Electrons at fillings 1/6, 2/7 and 4/9 of the n = 3 Landau level, in a square quantum well

Spin-polarized electrons on the infinite plane are confined to the n = 3 Landau level, with ν particles per flux quantum. Lengths are in magnetic lengths ℓ, and energies in e²/ℓ. The heights z and z′ are averaged over the lowest subband of a well of width 4, with density ∝ sin²(πz/4). The pair potential is v(r) = ⟨1/√(r² + (z − z′)²)⟩, with transform v̂(k) = (2π/k)⟨exp(−k|z − z′|)⟩. The level's form factor is F = 1 − (3/2)x + (3/8)x² − (1/48)x³, with x = k². We bound ε, the least interaction energy per particle less the uniform mean field, in this projected model.

Bounds are rounded outwards: lower ones and their terms down, and upper ones (the trial states' energies) up. Gaps and percentages come from the printed numbers.

The guiding centres Rⱼ have a structure factor s = ⟨|Σⱼ exp(ik·Rⱼ)|²⟩/N ≥ 0, averaged over angles and without the mean density's peak. Write x = k² and [f] = ∫s f exp(−x/2) dx. A particle has on average aₘ = 2ν − 2(−1)ᵐ + [Lₘ] ≥ 0 partners of relative angular momentum m, with Laguerre's Lₘ(x). The statistics make aₘ = 0 for even m. With U = (1 − (3/2)x + (3/8)x² − (1/48)x³)² v̂/(4π), ε = ε₀ + [U]/2, where ε₀ = −½∫U exp(−x/2) dx = −0.21682, rounded down. Since s ≥ 0, any W ≤ U has [W] ≤ [U]. A certificate is a W whose moment the constraints bound from below. Interval arithmetic proves each inequality for all x > 0.

Those are the pair constraints. For three-fermion operators O, ⟨O†O + OO†⟩ ≥ 0 gives matrix conditions on the same unknowns. T2 is for a pair with odd m and a hole with angular momentum j about it, up to some m + j. Its diagonal is aₘ/4 + [ψ] ≥ 1, where ψ = 2(i!/(i + l)!) xˡ Lᵢ⁽ˡ⁾(x)² exp(−x/2), i = min(m, j) and l = |m − j|. T1 is for three particles, up to some total angular momentum, and starts with 3a₁ + a₃ ≥ 16 − 16/(3ν).

ν = 1/6.
W = 0.0204L₀ + 0.0061L₂ + 0.0037L₃ + 0.0091L₄ + 0.0081L₅ + 0.0117L₆ + 0.0043L₇ = 0.0634 − 0.2005x + 0.4186x²/2 − 0.5056x³/6 + 0.3756x⁴/24 − 0.1686x⁵/120 + 0.0418x⁶/720 − 0.0043x⁷/5040 ≤ U

x | 0.5 | 0.8 | 2 | 3.9 | 7 | 9.7 | 15
U | 0.04971 | 0.00026 | 0.06501 | 0.01204 | 0.1456 | 0.2660 | 1.317
W | 0.00588 | −0.00023 | 0.03451 | 0.01175 | 0.1015 | 0.2650 | 0.6240

So [W] = 0.0624 − 0.1268ν + 0.0037a₃ + 0.0081a₅ + 0.0043a₇, and ε ≥ −0.21682 + 0.02063 = −0.19619.

ν = 2/7.
W = 0.012L₀ + 0.0067L₂ + 0.0009L₃ + 0.0049L₄ + 0.0034L₅ + 0.0086L₆ + 0.0025L₇ = 0.039 − 0.1218x + 0.2543x²/2 − 0.314x³/6 + 0.2384x⁴/24 − 0.1075x⁵/120 + 0.0261x⁶/720 − 0.0025x⁷/5040 ≤ U

x | 0.5 | 0.8 | 2 | 4.7 | 7 | 10.5 | 15
U | 0.04971 | 0.00026 | 0.06501 | 0.00035 | 0.1456 | 0.2047 | 1.317
W | 0.00394 | −0.00007 | 0.01786 | 0.00010 | 0.1164 | 0.2015 | 0.9558

So [W] = 0.0508 − 0.078ν + 0.0009a₃ + 0.0034a₅ + 0.0025a₇, and ε ≥ −0.21682 + 0.01425 = −0.20257.

ν = 4/9. Use T2 for m = 5 and j = 1, with ψ = (1/60)x⁴(5 − x)² exp(−x/2). The optimum with pair constraints alone violates it, with a₅/4 + [ψ] = 0.554.
W = 0.00692L₀ + 0.00503L₂ + 0.00267L₄ + 0.000815L₅ + 0.00696L₆ + 0.00167L₇ + 0.00326ψ = 0.024065 − 0.078265x + 0.16867x²/2 − 0.21648x³/6 + 0.169595x⁴/24 − 0.077645x⁵/120 + 0.01865x⁶/720 − 0.00167x⁷/5040 + 0.00326ψ ≤ U

x | 0.5 | 0.8 | 2 | 4.8 | 7 | 11.1 | 15
U | 0.04971 | 0.00026 | 0.06501 | 0.00127 | 0.1456 | 0.1346 | 1.317
W | 0.00198 | −0.00009 | 0.01309 | 0.00125 | 0.1152 | 0.1345 | 1.034

So [W] = 0.04145 − 0.04813ν + 0.00167a₇ + 0.00326(a₅/4 + [ψ] − 1), and ε ≥ −0.21682 + 0.01002 = −0.20680.

Upper bounds come from Hartree–Fock states. Uniform occupation gives νε₀, and each density wave adds its direct energy less its exchange.

State | ν = 1/6 | ν = 2/7 | ν = 4/9
uniform occupation | −0.0361 | −0.0619 | −0.0963
stripes | −0.1606 (period 7.2) | −0.1779 (period 7.1) | −0.1903 (period 7.2)
triangular Wigner crystal | −0.1725 | −0.1681 | −0.1826
triangular crystal of 2-particle bubbles | −0.1727 | −0.1825 | −0.1801
triangular crystal of 3-particle bubbles | −0.1408 | −0.1853 | −0.1884
triangular crystal of 4-particle bubbles | −0.0961 | −0.1719 | −0.1915
triangular crystal of 5-particle bubbles | – | −0.1491 | −0.1888

Optimized lower bounds follow, first from the pair constraints up to a given m, and last with one group of them left out.

Constraints | ν = 1/6 | ν = 2/7 | ν = 4/9 | Time
s ≥ 0 alone | −0.2169 | −0.2169 | −0.2169 | –
m ≤ 1 | −0.2169 | −0.2169 | −0.2169 | 0.05 s
m ≤ 3 | −0.2169 | −0.2169 | −0.2169 | 0.05 s
m ≤ 5 | −0.2169 | −0.2169 | −0.2169 | 0.05 s
m ≤ 7 | −0.1960 | −0.2025 | −0.2075 | 0.1 s
m ≤ 11 | −0.1892 | −0.2006 | −0.2074 | 0.1 s
m ≤ 15 | −0.1891 | −0.2006 | −0.2074 | 0.1 s
m ≤ 19 | −0.1891 | −0.2006 | −0.2074 | 0.2 s
pairs and T1 to 15 | −0.1891 | −0.2006 | −0.2034 | 0.3 s
pairs and T2 to 4 | −0.1891 | −0.2005 | −0.2074 | 0.3 s
pairs and T2 to 10 | −0.1890 | −0.1979 | −0.2028 | 0.4 s
pairs and T1 to 15 and T2 to 16 | −0.1887 | −0.1974 | −0.2017 | 1.6 s
m ≤ 19 without the statistics' zeros | −0.1891 | −0.2006 | −0.2074 | –
m ≤ 19 without aₘ ≥ 0 | −0.2036 | −0.2055 | −0.2080 | –

With gaps relative to the best trial state's gain over uniform occupation:
At ν = 1/6, −0.1887 ≤ ε ≤ −0.1727 (12%); T1 and T2 close 2.4% of the gap that pairs leave.
At ν = 2/7, −0.1974 ≤ ε ≤ −0.1853 (9.8%); T1 and T2 close 21% of the gap that pairs leave.
At ν = 4/9, −0.2017 ≤ ε ≤ −0.1915 (11%); T1 and T2 close 36% of the gap that pairs leave.

The first amplitudes at the relaxations' optima are uncertified, and 0 means under 0.0005.

m | 1 | 3 | 5 | 7
pseudopotential Vₘ | 0.298 | 0.262 | 0.237 | 0.207
ν = 1/6: aₘ with pair constraints | 0.34 | 0 | 0 | 0
with T1 and T2 | 0.36 | 0 | 0 | 0
in the best trial state | 1.00 | 0 | 0.005 | 0.03
ν = 2/7: aₘ with pair constraints | 1.57 | 0 | 0 | 0
with T1 and T2 | 1.42 | 0.22 | 0 | 0
in the best trial state | 1.50 | 0.52 | 0.16 | 0.48
ν = 4/9: aₘ with pair constraints | 1.96 | 1.62 | 0 | 0
with T1 and T2 | 1.96 | 1.14 | 0.88 | 0.80
in the best trial state | 1.85 | 1.22 | 1.22 | 1.36